The best shape of cluster for the Hubbard model with exchange on the Shastry–Sutherland lattice at n = 3/2

Spin-½ electrons move on an infinite two-dimensional lattice with sites A, B, C and D in each cell. Each cell's bonds, with the far end's cell offset in brackets, are of two types:
  α (sides): A–B, A–C, B–D, C–D, B–A(1,0), D–C(1,0), C–A(0,1), D–B(0,1), with t = 1, J = 2
  β (dimers): A–D, B–C(1,−1), with t = 2, J = 8
Each site has five bonds.

  H = Σ_bonds [−t T_ij + J S_i·S_j] + Σ_sites U d_i,

with T_ij = Σ_σ (c†_iσ c_jσ + h.c.), n_i = n_i↑ + n_i↓, d_i = n_i↑ n_i↓ and S_i the spin at i. Here U = 6. There are n = 3/2 electrons per site, or 6 per cell, and e is the ground-state energy per site.

Which of these clusters of five sites gives the highest lower bound on e? Sites are named by position, so B10 is site B of cell (1,0).
  (a) B01 D01 C10 D10 B11
  (b) A00 D00 A01 B01 A11
  (c) A00 B00 D00 A10 B10
  (d) A00 B00 D00 B01 A10
  (e) B00 C00 D00 B01 C10
  (f) A01 B01 D01 C10 C11
  (g) A00 B00 D00 A10 C10
  (h) A01 B01 C01 D01 C10
  (i) A00 B00 D00 B01 C10

Bounds are rounded outwards (lower ones down, upper ones up). Gaps come from the printed numbers.

Averaging a ground state over the lattice's symmetries keeps its energy and gives equivalent terms equal means. All sites are equivalent. So if a cluster operator h has the same total coefficient, for each type of term, as one cell of H − μ Σ n_i, then 4e − 6μ = ⟨h⟩, which is at least the lowest level λ of h over all sectors of particle number and Sᶻ. Each bound has its own best μ, and a cluster's means refer to a mixture of the lowest states of h with the right density. A cell has eight α bonds and two β bonds, so with the sites numbered as listed, equal weights are:
cluster | bonds | shape | weight of a bond (α, β) | of a site
(a) | α 12 34 45, β 13 | path | 8/3, 2 | 4/5
(b) | α 24 34 45, β 12 | tree | 8/3, 2 | 4/5
(c) | α 12 23 24 45, β 13 | triangle, two dangling sites | 2, 2 | 4/5
(d) | α 12 23 25 34, β 13 | triangle, two dangling sites | 2, 2 | 4/5
(e) | α 13 23 34 35, β 45 | triangle, two dangling sites | 2, 2 | 4/5
(f) | α 12 23 35, β 13 24 | triangle, two dangling sites | 8/3, 1 | 4/5
(g) | α 12 23 24 35 45, β 13 | triangle, 4-ring | 8/5, 2 | 4/5
(h) | α 12 13 24 34, β 14 25 | two triangles, one dangling site | 2, 1 | 4/5
(i) | α 12 23 34 35, β 13 45 | two triangles | 2, 1 | 4/5

Upper bounds come from trial states. Uncorrelated sites, filled at random so as to minimize just the on-site terms, have energy 3. A Hartree–Fock state (local spins up to 0.24, hardly any net spin) gives e ≤ 1.6424. Separate strips holding 13/15 of the bonds, in matrix-product states of bond dimension 120, give e ≤ 1.0177. A gap is the distance from a lower bound to 1.0177, relative to the energy 3 − 1.0177 = 1.9823 gained over the uncorrelated sites.

Each bound is at its best μ. N lists the particle numbers in one optimal mixture, with uncertified probabilities.
cluster | equal weights | optimized weights | gap | N | seconds
(a) | −1.5371 | −0.4472 | 74% | 7 (0.50), 8 (0.50) | 0.2
(b) | −1.5213 | −0.4697 | 75% | 6 (0.25), 8 (0.75) | 0.2
(c) | −1.2496 | 0.4834 | 27% | 6 (0.03), 7 (0.44), 8 (0.53) | 0.3
(d) | −1.2402 | 0.5418 | 24% | 6 (0.04), 7 (0.42), 8 (0.54) | 0.2
(e) | −1.2554 | 0.4891 | 27% | 6 (0.13), 7 (0.24), 8 (0.63) | 0.2
(f) | −0.0382 | 0.5825 | 22% | 6 (0.013), 7 (0.474), 8 (0.513) | 0.3
(g) | −1.2084 | 0.5426 | 24% | 6 (0.09), 7 (0.32), 8 (0.59) | 0.3
(h) | 0.2310 | 0.7044 | 16% | 6 (0.023), 7 (0.456), 8 (0.518), others (0.003) | 0.3
(i) | 0.3355 | 0.6956 | 16% | 7 (0.50), 8 (0.50) | 0.3

Cluster (h) is best after optimization, while with equal weights (i) is best. Reweighting helps (d) most, by 1.7820.

The weights of (b), at μ = 11.56, round to
  h = −4.55 T_24 − 3.45(T_34 + T_45)/2 − 4 T_12 + 11.41 S_2·S_4 + 4.59(S_3·S_4 + S_4·S_5)/2 + 16 S_1·S_2 + 7.9 d_1 + 2.77 d_2 + 4.56(d_3 + d_5)/2 + 8.77 d_4 − 12.08 n_1 − 15.03 n_2 − 4.95(n_3 + n_5)/2 − 14.18 n_4.
With 0, 1, 2, … electrons the lowest levels are about 0.00, −20.44, −45.77, −60.51, −67.57, −70.01, −71.235, −71.12, −71.240, −69.60, −68.48. The proved minimum gives e ≥ [−71.2396 + 11.56 × 6]/4 = −0.4699. A separate certificate, not shown, has less rounded coefficients, and its own minimum over all particle numbers gives −0.4697.

The weights of (i), at μ = 10.3, round to
  h = −1.92 T_12 − 2.4 T_23 − 3.68(T_34 + T_35)/2 − 2.37 T_13 − 1.63 T_45 + 3.07 S_1·S_2 + 4 S_2·S_3 + 8.93(S_3·S_4 + S_3·S_5)/2 + 13.4 S_1·S_3 + 2.6 S_4·S_5 + 1.13 d_1 + 8.14 d_2 + 4.87 d_3 + 9.86(d_4 + d_5)/2 − 6.73 n_1 − 8.91 n_2 − 12.25 n_3 − 13.31(n_4 + n_5)/2.
The levels are about 0.00, −15.31, −33.41, −42.26, −50.69, −57.24, −58.43, −59.022, −59.025, −58.78, −58.40. The proved minimum gives e ≥ [−59.0255 + 10.3 × 6]/4 ≥ 0.6936. A separate certificate with less rounded coefficients gives 0.6956.

For (h), at μ = 10.54, h is the sum over rows of the coefficient times the average of the operators.
operators | equal share | mean at equal shares (uncertified) | optimized coefficient, rounded
T_ij on α bonds, total −8:
  T_12, T_24 | 1/2 | 0.62 | −4.57
  T_13, T_34 | 1/2 | 0.50 | −3.43
T_ij on β bonds, total −4:
  T_14 | 1/2 | −0.03 | −4
  T_25 | 1/2 | 0.66 | 0
d_i, total 24:
  d_1, d_4 | 2/5 | 0.34 | 21.51
  d_2 | 1/5 | 0.46 | −0.62
  d_3 | 1/5 | 0.82 | 6.26
  d_5 | 1/5 | 0.62 | −3.15
S_i·S_j on α bonds, total 16:
  S_1·S_2, S_2·S_4 | 1/2 | −0.05 | 13.3
  S_1·S_3, S_3·S_4 | 1/2 | −0.04 | 2.7
S_i·S_j on β bonds, total 16:
  S_1·S_4 | 1/2 | −0.38 | 7.78
  S_2·S_5 | 1/2 | −0.24 | 8.22
n_i, total −42.16:
  n_1, n_4 | 2/5 | 1.33 | −31.66
  n_2 | 1/5 | 1.42 | −5.12
  n_3 | 1/5 | 1.81 | −6.95
  n_5 | 1/5 | 1.61 | 1.57
The levels are about 0.00, −20.91, −42.94, −49.60, −55.43, −59.37, −60.418, −60.421, −60.426, −60.426, −60.32. The proved minimum gives e ≥ [−60.4256 + 10.54 × 6]/4 = 0.7036. A separate certificate with less rounded coefficients gives 0.7044. Equal weights let ⟨T_25⟩ exceed ⟨T_14⟩ by 0.69, and the optimum brings both to about 0.21.

The gap 0.3133 of (h) splits among the terms of H by the difference of their uncertified means:
term | coefficient per site | mean in the bound | in the best trial state | part of the gap
T_ij on α bonds | −2 | 0.4635 | 0.1748 | 0.577
T_ij on β bonds | −1 | 0.2144 | 0.4709 | −0.257
d_i | 6 | 0.5131 | 0.5177 | 0.028
S_i·S_j on α bonds | 4 | −0.0327 | −0.0045 | 0.113
S_i·S_j on β bonds | 4 | −0.2754 | −0.3125 | −0.148

Two shapes can share H, each adding its own λ. Pairing (h) with (i) gives 0.7113, and pairing it with (a), (b), (c), (d), (e), (f) or (g) gains nothing at this precision.

Result: 0.7113 ≤ e ≤ 1.0177, a gap of 15%. The lower bound comes from pairing (h) with (i), by a separate certificate that is not shown. The best mean-field energy found, 1.6424, is too high by 0.6247 to 0.9311.

With U and J tripled, the optimized bounds become (a) 2.9095, (b) 2.7492, (c) 3.6977, (d) 3.8815, (e) 3.7073, (f) 3.9908, (g) 3.8845, (h) 4.0922 and (i) 4.1032, so now (i) is best.